Two electrons on a ring with a barrier

Two electrons (ħ = m = 1) move in the continuum on a ring of circumference 8, with −4 ≤ x ≤ 4, in the potential v(x) = 2χ[−0.5, 0.5], where χ is 1 on its interval and 0 elsewhere. They have the softened Coulomb repulsion w(r) = 0.5/√(r² + 0.0625) along the chord r = (8/π)|sin(πΔx/8)|. E is the lowest singlet without flux. What does a flux Φ of half a quantum do?

Bounds, including those on w and one-electron levels, are rounded outwards (lower ones down, upper ones up). Gaps come from the printed numbers.

The lowest one-electron levels are:
Φ | orbital | free wavenumber | energy to first order in v | certified at least
0 | 1 | 0 | 0 + 0.250 | 0.071
0 | 2, 3 | ±(1/4)π | 0.308 + 0.250 ± 0.225 | 0.327, 0.629
0 | 4, 5 | ±(1/2)π | 1.234 + 0.250 ± 0.159 | 1.305, 1.693
½ | 1, 2 | ±(1/8)π | 0.077 + 0.250 ± 0.244 | 0.081, 0.283
Dropping w gives E ≥ 2 × 0.071 = 0.142, and w ≥ w(8/π) ≥ 0.195 raises that to 0.337.

A preliminary trial state gives E ≤ 0.56. Bazley's inequality w ≥ P[P(w + c)⁻¹P]⁻¹P − c holds for any projection P and shift c > 0. If P keeps the orbital products with energy under the cutoff 0.56 + c, all others stay at or above 0.56, and a finite matrix gives the bound. For the orbitals (1,1) alone, ⟨w⟩ ≈ 0.557 would become 1/2.420 − 0.05 ≈ 0.363 at c = 0.05. The cutoff 0.61 keeps (1,1) and (1,2), where 1/(w + 0.05) ≈ [[2.420, 0], [0, 1.958]]. From unrounded entries and orbital energies, H becomes [[0.5057, 0], [0, 0.8593]], which gives 0.505. The best trial state's main configurations in the first eight orbitals have these uncertified weights.
orbitals | energy | in that matrix's lowest state | in the best trial state
(1,1) | 2 × 0.071 = 0.142 | 1.0000 | 0.8320
(2,2) | 2 × 0.327 = 0.654 | left out | 0.1087
(1,3) | 0.071 + 0.629 = 0.700 | left out | 0.0482
(3,3) | 2 × 0.629 = 1.258 | left out | 0.0082
(2,4) | 0.327 + 1.305 = 1.632 | left out | 0.0016
(4,4) | 2 × 1.305 = 2.610 | left out | 0.0005
(3,5) | 0.629 + 1.693 = 2.322 | left out | 0.0003
all others | – | under 0.0005 | 0.0005

Rayleigh–Ritz gives upper bounds, and gaps are relative to w's effect, 0.409.
c | cutoff | states | lower | upper | gap | time
0.05 | 0.61 | 2 | 0.50 | 0.70 | 49% | 30 ms
1 | 1.56 | 7 | 0.545 | 0.558 | 3.2% | 30 ms
3 | 3.56 | 20 | 0.5498 | 0.5526 | 0.68% | 30 ms
10 | 10.56 | 55 | 0.55110 | 0.55144 | 0.083% | 40 ms
30 | 30.56 | 157 | 0.551248 | 0.551297 | 0.012% | 60 ms
So 0.551248 ≤ E ≤ 0.551297. The trial state has ⟨w⟩ ≈ 0.311 and largest natural occupations 1.751, 0.221, 0.027, 0.001.

The same method encloses the other states.
state | bound without w | main orbitals and weight | lower | upper | minus E
lowest triplet at Φ = 0 | 0.398 | (1,2), 99% | 0.643834 | 0.643849 | [0.092537, 0.092601]
lowest singlet at Φ = ½ | 0.162 | (1,1), 79% | 0.584672 | 0.584714 | [0.033375, 0.033466]
lowest triplet at Φ = ½ | 0.364 | (1,2), 99% | 0.610857 | 0.610878 | [0.059560, 0.059630]
The flux raises the ground state by between 0.033375 and 0.033466. The ground state is a singlet at both fluxes.

Other repulsions give:
w | ground state at Φ = 0 | at Φ = ½ | shift
0.05/√(r² + 0.0625) | singlet [0.19625, 0.19627] | singlet [0.21986, 0.21988] | [0.02359, 0.02363]
0.125/√(r² + 0.0625) | singlet [0.27008, 0.27011] | singlet [0.29678, 0.29680] | [0.02667, 0.02672]
0.25/√(r² + 0.0625) | singlet [0.37739, 0.37743] | singlet [0.40784, 0.40788] | [0.03041, 0.03049]
0.75/√(r² + 0.0625) | singlet [0.69567, 0.69572] | singlet [0.72926, 0.72931] | [0.03354, 0.03364]